Casimir bounds for Mn₁₂ as a cubane inside an eight-membered ring

Sites 1, 2, 3, 4 are Mn⁴⁺ (s = 3/2); sites 5…12 are Mn³⁺ (s = 2). H = Σ J Sᵢ·Sⱼ over 26 bonds (model values, cm⁻¹):
J = 80 on 1–5, 1–6, 1–12, 2–6, 2–7, 2–8, 3–8, 3–9, 3–10, 4–10, 4–11, 4–12
J = 10 on 1–2, 1–3, 1–4, 2–3, 2–4, 3–4
J = −10 on 5–6, 5–12, 6–7, 7–8, 8–9, 9–10, 10–11, 11–12
Bound E₀, the lowest of its 1.0×10⁸ energies, by splitting H into solvable pieces.

Bounds, including those in the coupled state's steps, are rounded outwards (lower ones down, upper ones up). Gaps, the slack and its shares come from the printed numbers.

If H is a sum of pieces, E₀ is at least the sum of their lowest eigenvalues. S(A) sums the spins on the sites A, so S(A)² = Σ s(s+1) + 2Σ Sᵢ·Sⱼ. Two such spins of sizes a and b, coupled to c (written a ⊗ b → c), have S(A)·S(B) = [c(c+1) − a(a+1) − b(b+1)]/2. Images are under the 8 symmetries generated by (2 4)(6 12)(7 11)(8 10) and (1 2)(3 4)(5 7)(8 12)(9 11).

Minimizing each bond, E₀ ≥ −6×10×(3/2)×(3/2 + 1) − 12×80×(3/2)×(2 + 1) − 8×10×2×2 = −4865. That would need S₁·S(2…6,12) = −3×3.75 − 3×4.5 = −24.75, below its minimum −17.25.

A star is a site with some of its neighbours. A linear program shares the couplings among stars:
  5 S₁·S(2…6,12) ≥ −5×(3/2)×(21/2 + 1) = −86.25; likewise S₂·S(1,3,4,6,7,8), S₃·S(1,2,4,8,9,10) and S₄·S(1,2,3,10,11,12)
  75 S₁·S(5,6,12) ≥ −75×(3/2)×(6 + 1) = −787.5; likewise S₂·S(6,7,8), S₃·S(8,9,10) and S₄·S(10,11,12)
  −10 S₅·S₆ ≥ −10×2×2 = −40; likewise S₅·S₁₂, S₆·S₇, S₇·S₈, S₈·S₉, S₉·S₁₀, S₁₀·S₁₁ and S₁₁·S₁₂
Pairs in several pieces get their full J: 2×5 = 10 on 1–2, 1–3; 75 + 5 = 80 on 1–5, 1–6 (and pairs equivalent by symmetry). So E₀ ≥ −4×86.25 − 4×787.5 − 8×40 = −3815. No weights do better: ⟨Sᵢ·Sⱼ⟩ = −2.25 on 1–2, 1–3; −3 on 1–5; −3.75 on 1–6; 4 on 5–6 (and images) obeys all such inequalities at this energy. But it makes S(1,2,3,4)² = 15 + 2×(−6×2.25) = −12, below its minimum 0.

Adding triangles and tetrahedra:
  80 S₁·S(5,6,12) ≥ −80×(3/2)×(6 + 1) = −840; likewise S₂·S(6,7,8), S₃·S(8,9,10) and S₄·S(10,11,12)
  5 S(1,2,3,4)² ≥ 0
  −10 S₅·S₆ ≥ −10×2×2 = −40; likewise S₅·S₁₂, S₆·S₇, S₇·S₈, S₈·S₉, S₉·S₁₀, S₁₀·S₁₁ and S₁₁·S₁₂
Subtract the squares' s(s+1) terms, 20×3.75 = 75. So E₀ ≥ −4×840 − 8×40 − 75 = −3755. Bicliques such as S(1,2)·S(3,4,6) gain nothing.

S(A)², S(B)² and S(A)·S(B) commute, so mixed pieces are solvable too, bonded or not:
  4.8 S₁·S(2,4,5,6,12) + 0.8 S(2,4,5,6,12)² is least at 3/2 ⊗ 4 → 5/2: 4.8×(−7.5) + 0.8×20 = −20 [4 images]
  −0.4 S₅·S(2,3,6,7,8) + 0.1 S(2,3,6,7,8)² is least at 2 ⊗ 4 → 6: −0.4×8 + 0.1×20 = −1.2 [8 images]
  3.4 S₁·S(3,5,6,12) + 0.4 S(3,5,6,12)² is least at 3/2 ⊗ 11/2 → 4: 3.4×(−9.75) + 0.4×35.75 = −18.85 [4 images]
  −1.8 S(5,6)·S(4,11,12) + 1.1 S(4,11,12)² is least at 4 ⊗ 5/2 → 13/2: −1.8×10 + 1.1×8.75 = −8.375 [8 images]
  −0.8 S₆·S(3,7,8,10) + 0.2 S(3,7,8,10)² is least at 2 ⊗ 7/2 → 11/2: −0.8×7 + 0.2×15.75 = −2.45 [8 images]
  −7.2 S₆·S(5,7,8,12) + 0.9 S(5,7,8,12)² is least at 2 ⊗ 8 → 10: −7.2×16 + 0.9×72 = −50.4 [4 images]
  66.6 S₁·S(5,6,12) + 8 S(5,6,12)² is least at 3/2 ⊗ 6 → 9/2: 66.6×(−10.5) + 8×42 = −363.3 [4 images]
  −23 S₆·S(5,7) + 1.3 S(5,7)² is least at 2 ⊗ 4 → 6: −23×8 + 1.3×20 = −158 [4 images]
  0.4 S₁·S₅ ≥ −0.4×(3/2)×(2 + 1) = −1.8; likewise S₂·S₇, S₃·S₉ and S₄·S₁₁
  −0.4 S₆·S₁₀ ≥ −0.4×2×2 = −1.6; likewise S₈·S₁₂
Pairs in several pieces get their full J: 2×4.8 + 2×0.2 = 10 on 1–2; 2×3.4 + 2×1.6 = 10 on 1–3; 66.6 + 4.8 + 3.4 + 2×2.2 + 0.4 + 2×0.2 = 80 on 1–5; 66.6 + 4.8 + 3.4 + 2.2 + 1.6 + 2×0.4 + 3×0.2 = 80 on 1–6; 1.6 + 0.4 + 0.2 − 0.4 − 1.8 = 0 on 1–7; 1.6 + 0.8 + 0.2 − 0.8 − 1.8 = 0 on 1–8; 0.8 − 2×0.4 = 0 on 1–9; 16 + 2.2 + 1.8 + 1.6 + 0.8 + 0.4 + 2×0.2 − 0.4 − 0.8 − 1.8 − 7.2 − 23 = −10 on 5–6; 2.6 + 1.8 − 2×0.4 − 2×1.8 = 0 on 5–7; 1.8 + 0.4 − 0.4 − 1.8 = 0 on 5–8; 16 + 1.6 + 0.8 + 2×0.4 + 2×0.2 − 2×0.8 − 2×1.8 − 2×7.2 = 0 on 6–8; 2×1.8 − 0.4 − 4×0.8 = 0 on 6–10 (and pairs equivalent by symmetry). Subtract the squares' s(s+1) terms, 20×3.75 + 160×6 = 1035. So E₀ ≥ −4×20 − 8×1.2 − 4×18.85 − 8×8.375 − 8×2.45 − 4×50.4 − 4×363.3 − 4×158 − 4×1.8 − 2×1.6 − 1035 = −3583.8.

Any state's mean energy bounds E₀ from above. A collinear state with 5…12 down frustrates 1–2, 1–3, 1–4, 2–3, 2–4, 3–4 and gives −12×240 − 8×40 + 6×22.5 = −3065. In a coupled state Sᵢ acts as gᵢS(A) (projection theorem), with g = 1 at first. Joining A to B adds the energy K times the product S(A)·S(B), where K = Σ J gᵢgⱼ over the bonds between them:
  Align S(5,6,12) to 6: g = 1/3, inner bonds −2×10×4 = −80.
  Align S(8,9,10) to 6: g = 1/3, inner bonds −2×10×4 = −80.
  S₃ with S(8,9,10), 3/2 ⊗ 6 → 9/2: product (24.75 − 3.75 − 42)/2 = −10.5, K = 3×80×(1/3) = 80, energy −840; g scales by (3.75 − 10.5)/24.75 = −3/11 and 14/11.
  S₁ with S(5,6,12), 3/2 ⊗ 6 → 9/2: product (24.75 − 3.75 − 42)/2 = −10.5, K = 3×80×(1/3) = 80, energy −840; g scales by (3.75 − 10.5)/24.75 = −3/11 and 14/11.
  S(1,5,6,12) with S(3,8,9,10), 9/2 ⊗ 9/2 → 9: product (90 − 24.75 − 24.75)/2 = 20.25, K = 10×(−3/11)×(−3/11) = 90/121, energy 3645/242; g scales by 1/2 and 1/2.
  S(1,3,5,6,8,9,10,12) with S₁₁, 9 ⊗ 2 → 11: product (132 − 90 − 6)/2 = 18, K = −2×10×(7/33) = −140/33, energy −840/11; g scales by (90 + 18)/132 = 9/11 and 2/11.
  S(1,3,5,6,8…12) with S₄, 11 ⊗ 3/2 → 19/2: product (99.75 − 132 − 3.75)/2 = −18, K = 2×10×(−27/242) + 2×80×(21/121) + 80×(2/11) = 4850/121, energy < −721.48; g scales by (132 − 18)/99.75 = 8/7 and −1/7.
  S(1,3,4,5,6,8…12) with S₇, 19/2 ⊗ 2 → 23/2: product (143.75 − 99.75 − 6)/2 = 19, K = −2×10×(24/121) = −480/121, energy −9120/121; g scales by (99.75 + 19)/143.75 = 19/23 and 4/23.
  S(1,3…12) with S₂, 23/2 ⊗ 3/2 → 10: product (110 − 143.75 − 3.75)/2 = −18.75, K = 2×10×(−2052/19481) + 10×(−19/161) + 2×80×(456/2783) + 80×(4/23) > 36.8425, energy < −690.79.
So E₀ ≤ −2×80 − 2×840 + 3645/242 − 840/11 − 721.48 − 9120/121 − 690.79 < −3388.9, with S = 10.

method | certified E₀ | relative gap to −3517.6
26 bonds | ≥ −4865.0 | 38%
+ 288 stars | ≥ −3815.0 | 8.5%
+ 17 triangles and tetrahedra | ≥ −3755.0 | 6.7%
+ 27 bicliques | ≥ −3755.0 | 6.7%
50 pieces as above | ≥ −3583.8 | 1.9%
best mixed pieces found on pairs, ≤ 6 connected sites, stars or bicliques (0.5 s) | ≥ −3568.7 | 1.5%
SDP, ⟨O†O⟩ ≥ 0 for O linear in the spins (13 moments, <0.1 s) | ≥ −4808.7 | 37%
SDP, O quadratic (330 moments, 1 s) | ≥ −3524.1 | 0.18%
collinear | ≤ −3065.0 | 13%
coupled | ≤ −3388.9 | 3.7%
matrix-product state (80 multiplets kept, S = 10, 5 s) | ≤ −3517.6 | 0

Uncertified ⟨Sᵢ·Sⱼ⟩, averaged over images, in the matrix-product state (coupled state in brackets): 1.82 (1.99) on 1–2, 1.58 (1.86) on 1–3, −3.62 (−3.38) on 1–5, −3.37 (−3.30) on 1–6, 3.88 (3.90) on 5–6. The last split's slack, −3517.6 + 3583.8 = 66.2, divides among its pieces by how far their means in that state (from unrounded correlations) exceed their minima:
piece | mean | minimum | share with images
−23 S₆·S(5,7) + 1.3 S(5,7)² | −153.4 | −158 | 28%
4.8 S₁·S(2,4,5,6,12) + 0.8 S(2,4,5,6,12)² | −17.4 | −20 | 16%
66.6 S₁·S(5,6,12) + 8 S(5,6,12)² | −361.2 | −363.3 | 13%
−1.8 S(5,6)·S(4,11,12) + 1.1 S(4,11,12)² | −7.35 | −8.375 | 12%
−7.2 S₆·S(5,7,8,12) + 0.9 S(5,7,8,12)² | −48.5 | −50.4 | 11%
3.4 S₁·S(3,5,6,12) + 0.4 S(3,5,6,12)² | −17.6 | −18.85 | 8%
−0.8 S₆·S(3,7,8,10) + 0.2 S(3,7,8,10)² | −1.85 | −2.45 | 7%
−0.4 S₅·S(2,3,6,7,8) + 0.1 S(2,3,6,7,8)² | −1.00 | −1.2 | 2%
0.4 S₁·S₅ | −1.45 | −1.8 | 2%
−0.4 S₆·S₁₀ | −1.40 | −1.6 | 1%